Consistent marginals for the spin-1 Ising bond-alternating chain with single-ion anisotropy and a field along z

Each cell n ∈ ℤ has spins aₙ and bₙ of length 1 (ħ = 1), and

H = Σₙ [−aˣₙbˣₙ − 0.5 bˣₙaˣₙ₊₁ − (aᶻₙ)² − (bᶻₙ)² − 2 (aᶻₙ + bᶻₙ)].

Bound the ground-state energy per cell, e, by requiring a cluster's density matrix to look translation invariant.

Gaps and percentages come from the printed, rounded numbers, unless stated otherwise.

On the consecutive sites a₁, b₁, a₂, b₂ (written a₁…b₂), sharing each term equally among its copies gives

K = −(1/2) [aˣ₁bˣ₁ + aˣ₂bˣ₂ + bˣ₁aˣ₂ + (aᶻ₁)² + (aᶻ₂)² + (bᶻ₁)² + (bᶻ₂)²] − aᶻ₁ − aᶻ₂ − bᶻ₁ − bᶻ₂,

whose translates add up to H. The sectors of K begin at −6.066023 for even parity of the number of steps down from all spins up and −5.010 for odd. So e ≥ −6.06603 (bounds are verified and rounded outwards). Averaged over translations, the true state has the same reduced density matrix (marginal) on a₁b₁ and a₂b₂, and minimizing ⟨K⟩ under that condition raises the bound to −6.05491. To see what matters, each row below requires one more operator to have the same mean on all its copies in the cluster. Each was picked for its gain and simplicity, from up to 13 tried at that step.

operator | copies' means in the previous optimal density matrix | e ≥ | part of the full gain so far
(aᶻₙ)² | 0.992, 0.984 | −6.06397 | 19%
(bᶻₙ)² | 0.983, 0.994 | −6.05511 | 98%

The multipliers of these conditions add terms that cancel between translates. Rounded, they give the certificate

K′ = −0.5 aˣ₁bˣ₁ − 0.5 aˣ₂bˣ₂ − 0.5 bˣ₁aˣ₂ + 0.9 (aᶻ₁)² − 1.9 (aᶻ₂)² − 1.9 (bᶻ₁)² + 0.9 (bᶻ₂)² − aᶻ₁ − aᶻ₂ − bᶻ₁ − bᶻ₂.

The sectors of K′ begin at −6.05511 for even parity and −5.978 for odd. So e ≥ −6.05511. The full −6.05491 uses all the conditions, in a separate certificate.

On a₁…a₃, equal shares give −6.06564, and equal marginals on a₁b₁a₂ and a₂b₂a₃ give −6.05419.

operator | copies' means in the previous optimal density matrix | e ≥ | part of the full gain so far | lost if only this row is dropped (from unrounded values)
(aᶻₙ)² | 0.989, 0.986, 0.997 | −6.05986 | 50% | 37%
bˣₙaˣₙ₊₁ | 0.044, 0.092 | −6.05779 | 69% | 34%
aˣₙbˣₙ | 0.101, 0.083 | −6.05506 | 92% | 28%
aᶻₙ | 0.990, 0.988, 0.990 | −6.05434 | 99% | 6%

Rounded, the multipliers of these conditions give

K″ = −0.26 aˣ₁bˣ₁ − 0.74 aˣ₂bˣ₂ − 0.38 bˣ₁aˣ₂ − 0.12 bˣ₂aˣ₃ + 0.34 (aᶻ₁)² − 1.42 (aᶻ₂)² + 0.08 (aᶻ₃)² − 0.5 (bᶻ₁)² − 0.5 (bᶻ₂)² − 0.38 aᶻ₁ − 1.52 aᶻ₂ − 0.1 aᶻ₃ − bᶻ₁ − bᶻ₂.

The sectors of K″ begin at −6.054482 for even parity and −6.037 for odd. So e ≥ −6.05449. The last row's −6.05434 uses the multipliers before rounding, and the full −6.05419 uses all the conditions, in separate certificates.

Matrix-product states of bond dimension χ give e ≤ −6.05384 (χ = 2) and −6.05408 (χ = 4 to 32). The best product state found has −6.00000, so the correlation energy is about 0.05408. The table's three lower bounds impose no condition, equal means for the terms of H, and equal marginals. The gap from the third to −6.05408 is given relative to the correlation energy.

best cluster tried of each length | states | no condition | terms of H | marginals | gap | time
a₁b₁a₂ | 27 | −6.074 | −6.066 | −6.066 | 22% | 0.04 s
a₁…b₂ | 81 | −6.06603 | −6.05499 | −6.05491 | 1.5% | 0.07 s
a₁…a₃ | 243 | −6.06564 | −6.05427 | −6.05419 | 0.20% | 0.5 s

Hence −6.05419 ≤ e ≤ −6.05408. The lower bound comes from the marginals on a₁…a₃, by a separate certificate that is not printed. On a₁…a₃, operators outside H close 42% of the gap left at −6.05427.

uncertified mean | optimum on 4 spins | on 5 | trial state
aˣₙbˣₙ | 0.091 | 0.089 | 0.089
bˣₙaˣₙ₊₁ | 0.050 | 0.047 | 0.047
(aᶻₙ)² | 0.990 | 0.991 | 0.991
(bᶻₙ)² | 0.990 | 0.991 | 0.991
aᶻₙ | 0.990 | 0.990 | 0.990
bᶻₙ | 0.990 | 0.990 | 0.990

The optimum has entropy under 0.01 bits on a₁…b₂ but 0.05 on a₁b₁, a drop that no translation-invariant state can have. On a₁…a₃ the drop is 0.037 bits.

With coefficient g on O = aᶻₙ + bᶻₙ, equal marginals within a₁…a₃ and freshly optimized trial states with χ ≤ 16 give:

g | e ≥ | e ≤ | product state | gap | ⟨O⟩ at the optimum | in the trial state
−0.5 | −3.1493 | −3.1432 | −3.0150 | 4.8% | 1.740 | 1.775
−1 | −4.08839 | −4.08759 | −4.00000 | 0.91% | 1.939 | 1.941
−2 | −6.05419 | −6.05408 | −6.00000 | 0.20% | 1.980 | 1.980
−3 | −8.039836 | −8.039805 | −8.000000 | 0.078% | 1.990 | 1.990
−4 | −10.031618 | −10.031606 | −10.000000 | 0.038% | 1.994 | 1.994